Intermediate Hamiltonians for the Hellmann pseudopotential

In the continuum in three dimensions, H = −½∇² + V(r) in atomic units, with V(r) = −1/r + 0.5e^(−r)/r. Bound the lowest level E with ℓ = 0 and with ℓ = 1, by splitting off a solvable Coulomb Hamiltonian H₀ and projecting the rest on N functions. Errors, in brackets, are relative to the binding energy.

Bounds are rounded outwards (lower ones down, upper ones up), and the Sturmians' κ and Z in the safe direction. Errors come from the printed numbers.

Write H = H₀ + W with W > 0. By Cauchy–Schwarz, W ≥ Σ|i⟩(B⁻¹)ᵢⱼ⟨j| for any N functions, where Bᵢⱼ = ⟨i|1/W|j⟩. Bazley takes H₀'s lowest eigenstates, so the levels are bounded below by those of an N×N matrix, but capped at the first level of H₀ that is left out. Ritz's upper bound uses ⟨i|W|j⟩ in place of B⁻¹. Integrals and eigenvalues are enclosed in interval arithmetic, and errors are measured from the middle of a validated node count's interval. The tables give that matrix's lowest eigenvalue, the cap, and the resulting bounds.

For ℓ = 0, −0.33740772 < E < −0.33740771, and the next level is between −0.1045 and −0.1044. The base potential −1.05/r leaves W = 0.05/r + 0.5e^(−r)/r. H₀'s levels begin −0.55125, −441/3200 and −49/800, and its first two reduced radial functions are r e^(−21r/20) and (1 − 21r/40)r e^(−21r/40). In the first, ⟨1/W⟩ ≈ 11.66697, whose inverse 0.0857121 replaces ⟨W⟩ = 112791/384400 ≈ 0.293421. For N = 2, with normalized functions, B ≈ [[11.66697, −10.44951], [−10.44951, 108.0115]] and B⁻¹ ≈ [[0.0938435, 0.00907884], [0.00907884, 0.0101366]].
N | matrix's lowest | cap | lower | Ritz | lower, next level
1 | −0.4655 | −441/3200 | −0.466 (38%) | −0.257 (24%) | −0.138 (32%)
2 | −0.4577 | −49/800 | −0.458 (36%) | −0.294 (13%) | −0.128 (23%)
3 | −0.4554 | −441/12800 | −0.456 (35%) | −0.298 (12%) | −0.127 (22%)
4 | −0.4544 | −0.02205 | −0.455 (35%) | −0.300 (11%) | −0.127 (22%)
6 | −0.4537 | −9/800 | −0.454 (35%) | −0.301 (11%) | −0.127 (22%)

The deeper base −5.9/r, tuned for N = 6, has the levels −17.405, −4.35125 and −3481/1800. In its lowest state, ⟨1/W⟩ ≈ 0.0483294, whose inverse 20.6913 replaces ⟨W⟩ = 12868431/409600 ≈ 31.4171. For N = 2, with normalized functions, B ≈ [[0.0483294, −0.0185857], [−0.0185857, 0.200806]] and B⁻¹ ≈ [[21.4550, 1.98578], [1.98578, 5.16373]].
N | matrix's lowest | cap | lower | Ritz | lower, next level
1 | 3.286 | −4.35125 | −4.36 (1190%) | 14.1 (4280%) | −4.36 (4070%)
2 | −0.1307 | −3481/1800 | −1.94 (475%) | 0.107 (132%) | −1.94 (1760%)
3 | −0.34607 | −1.0878125 | −1.088 (222%) | −0.304 (9.9%) | −1.088 (942%)
4 | −0.3550 | −0.6962 | −0.697 (107%) | −0.3275 (2.9%) | −0.697 (567%)
6 | −0.3551 | −3481/9800 | −0.356 (5.5%) | −0.3278 (2.8%) | −0.356 (241%)
The cap sets the lower bound on E at N = 1, 2, 3, 4 and 6.

Bound Coulomb states are not complete, but the Sturmians Sₙ, which are r e^(−κr) times Laguerre polynomials orthonormal in the weight 1/r, are. With a base −Z/r, they make H₀ + ½κ² diagonal, with entries κ(n + 1) − Z for n = 0, 1, …. Projecting W on Sₙ/r then proves E ≥ −½κ² if that diagonal plus B⁻¹ is positive, and no omitted entry is negative. Any Z ≥ 1 keeps W positive, and Z is taken about as large as the omitted entries allow. The Ritz column uses its own κ, at which −½κ² is its result. For N = 1, κ = 0.82234 and Z = 1.64 give the entries −0.81766 and 0.00468, and B⁻¹ ≈ 0.8176675 lifts the first to 7.5×10⁻⁶. For N = 2, κ = 0.82153 and Z = 2.4 give the entries −1.57847, −0.75694 and 0.06459. Then B ≈ [[0.63094418, −0.041307643], [−0.041307643, 0.65982983]], and the sum [[0.0129790, 0.0996302], [0.0996302, 0.764839]] has determinant 6.7×10⁻⁷.
N | κ | Z | lower | Sturmian Ritz | time
1 | 0.82234 | 1.64 | −0.33813 (0.21%) | −0.327 (3.1%) | 40 ms
2 | 0.82153 | 2.4 | −0.337456 (0.014%) | −0.33682 (0.17%) | 80 ms
3 | 0.8214744 | 3.2 | −0.3374101 (0.00071%) | −0.337366 (0.012%) | 0.1 s
From below, one Sturmian beats the best result with six bound states.

For ℓ = 1, −0.118323787 < E < −0.118323785, and the next level is between −0.05356 and −0.05355. With the base −1.05/r, H₀'s levels begin −441/3200, −49/800 and −441/12800, and its first two reduced radial functions are r²e^(−21r/40) and (1 − 7r/40)r²e^(−7r/20). In the first, ⟨1/W⟩ ≈ 84.7315, whose inverse 0.0118020 replaces ⟨W⟩ ≈ 0.0221582. For N = 2, with normalized functions, B ≈ [[84.7315, −37.9199], [−37.9199, 236.007]] and B⁻¹ ≈ [[0.0127164, 0.00204317], [0.00204317, 0.00456544]].
N | matrix's lowest | cap | lower | Ritz | lower, next level
1 | −0.12601 | −49/800 | −0.1261 (6.6%) | −0.1156 (2.3%) | −0.0613 (14%)
2 | −0.12516 | −441/12800 | −0.1252 (5.8%) | −0.1166 (1.5%) | −0.0567 (5.9%)
3 | −0.12487 | −0.02205 | −0.1249 (5.6%) | −0.1168 (1.3%) | −0.0564 (5.3%)
4 | −0.12473 | −49/3200 | −0.1248 (5.5%) | −0.1169 (1.2%) | −0.0562 (4.9%)
6 | −0.12461 | −441/51200 | −0.1247 (5.4%) | −0.1170 (1.1%) | −0.0561 (4.8%)

The deeper base −3.8/r, tuned for N = 6, has the levels −1.805, −361/450 and −0.45125. In its lowest state, ⟨1/W⟩ ≈ 0.450376, whose inverse 2.22037 replaces ⟨W⟩ = 188885327/66355200 ≈ 2.84658. For N = 2, with normalized functions, B ≈ [[0.4503761, −0.1684805], [−0.1684805, 1.166008]] and B⁻¹ ≈ [[2.34724, 0.339161], [0.339161, 0.906634]].
N | matrix's lowest | cap | lower | Ritz | lower, next level
1 | 0.4154 | −361/450 | −0.803 (579%) | 1.05 (987%) | −0.803 (1400%)
2 | −0.0803 | −0.45125 | −0.452 (282%) | −0.058 (51%) | −0.452 (744%)
3 | −0.11705 | −0.2888 | −0.289 (144%) | −0.1156 (2.3%) | −0.289 (440%)
4 | −0.118436 | −361/1800 | −0.201 (70%) | −0.11818 (0.12%) | −0.201 (275%)
6 | −0.118442 | −361/3200 | −0.11845 (0.11%) | −0.11819 (0.11%) | −0.1129 (111%)
The cap sets the lower bound on E at N = 1, 2, 3 and 4.

With Sturmians, the entries are κ(n + 2) − Z. For N = 1, κ = 0.48686 and Z = 1.46 give the entries −0.48628 and 0.00058, and B⁻¹ ≈ 0.486294 lifts the first to 0.000014. For N = 2, κ = 0.486529 and Z = 1.94 give the entries −0.966942, −0.480413 and 0.006116. Then B ≈ [[1.0333333, −0.029995009], [−0.029995009, 1.0268254]], and the sum [[0.00162124, 0.0282931], [0.0282931, 0.494289]] has determinant 8.6×10⁻⁷.
N | κ | Z | lower | Sturmian Ritz | time
1 | 0.48686 | 1.46 | −0.11852 (0.17%) | −0.11770 (0.53%) | 40 ms
2 | 0.486529 | 1.94 | −0.118356 (0.027%) | −0.11816 (0.14%) | 90 ms
3 | 0.486479 | 2.4 | −0.1183310 (0.0061%) | −0.118276 (0.040%) | 0.2 s
4 | 0.4864671 | 2.9 | −0.1183252 (0.0012%) | −0.118309 (0.012%) | 0.3 s
6 | 0.48646452 | 3.8 | −0.118323865 (0.000067%) | −0.1183227 (0.00092%) | 0.6 s
From below, two Sturmians beat the best result with six bound states.